The quadrupole polarizability of a harmonic well with a repulsive 1/r² core, in two dimensions

One particle moves in the 2D continuum with H = −½∇² + V and V = 1/(8r²) + r²/2. The positive function ψ = r^(1/2) exp(−r²/2) solves Hψ = Eψ with E = 3/2, and so is the ground state. For W = r² cos 2φ, bound α = 2⟨Wψ|(H − E)⁻¹|Wψ⟩/⟨ψ|ψ⟩ from both sides, using only averages in ψ. Bounds are rounded outwards. Widths are taken from the printed bounds; other table entries, intermediate steps and diagnostics use unrounded values.

As an exception, percentages come from the printed numbers.

The density ψ² has ⟨r²⟩ = 3/2, ⟨r⁴⟩ = 15/4 and ⟨r⁶⟩ = 105/8. With u = rψ′/ψ, ⟨u²r²⟩ = 39/4, ⟨u²r⁴⟩ = 375/8 and ⟨u²r⁶⟩ = 4305/16, and by parts ⟨2urᵏ⟩ = −(k + 2)⟨rᵏ⟩. The angular factor Y = cos 2φ has mean square 1/2, and −r²∇²Y = 4Y.

For a trial response Fψ, the energy above E is ½⟨|∇F|²⟩, so Hylleraas's principle reads α ≥ ⟨4FW − |∇F|²⟩. With F = f(r)Y this is (1/2)⟨4fr² − f′² − 4f²/r²⟩. The best multiple of r² gives Kirkwood's α ≥ (1/2)×(15/2)²/12 = 75/32 ≈ 2.343. Adding r⁴ gives the matrix [12, 45; 45, 525/2] and source v = (15/2, 105/4), so f = 7r²/10 − r⁴/50 and α ≥ (1/2)×(189/40) = 189/80 = 2.3625.

From above, take any flow J that carries the induced charge, −∇·(ψ²J) = 2ψ²W. Then ⟨4FW − |∇F|²⟩ = ⟨|J|² − |J − ∇F|²⟩, so α ≤ ⟨|J|²⟩ (Thomson's principle), with no need for a gap. For J = aY r̂ + br∇Y, any a(r) fixes 4b = 2r³ + ra′ + (1 + 2u)a, and α ≤ (1/2)⟨a² + 4b²⟩. A purely angular flow gives α ≤ (1/2)⟨r⁶⟩ = 105/16 ≈ 6.563. For a = cr, the bound is (1/8)[105/2 − 2×30c + Bc²], with B = 4×(39/4) − 8×(3/2) = 27. At c = 10/9 it is α ≤ 115/48 ≈ 2.396. Two terms have B = [27, 195/2; 195/2, 1995/4] and the source 4v, so a = 105r/88 − r³/44 and α ≤ 105/44 ≈ 2.3864.

With n terms on each side (powers 2, 4, 6, 8, … in f, and one lower in a):
n | ms | α ≥ | α ≤ | width/α
1 | 0.7 | 2.343 | 2.396 | 2.2%
2 | 2 | 2.362 | 2.387 | 1.1%
3 | 4 | 2.369 | 2.383 | 0.59%
4 | 7 | 2.3723 | 2.3811 | 0.37%
6 | 18 | 2.3750 | 2.3796 | 0.19%
8 | 35 | 2.3761 | 2.3789 | 0.12%
12 | 99 | 2.3770 | 2.3784 | 0.059%

Before rounding, the width is exactly ⟨|J − ∇F|²⟩. Kirkwood's value, 75/32, is 1.4% too low. Read backwards with the last row, Unsöld's α ≤ 2⟨W²⟩/Δ limits the gap Δ from E to this channel's spectrum to at most 1.578.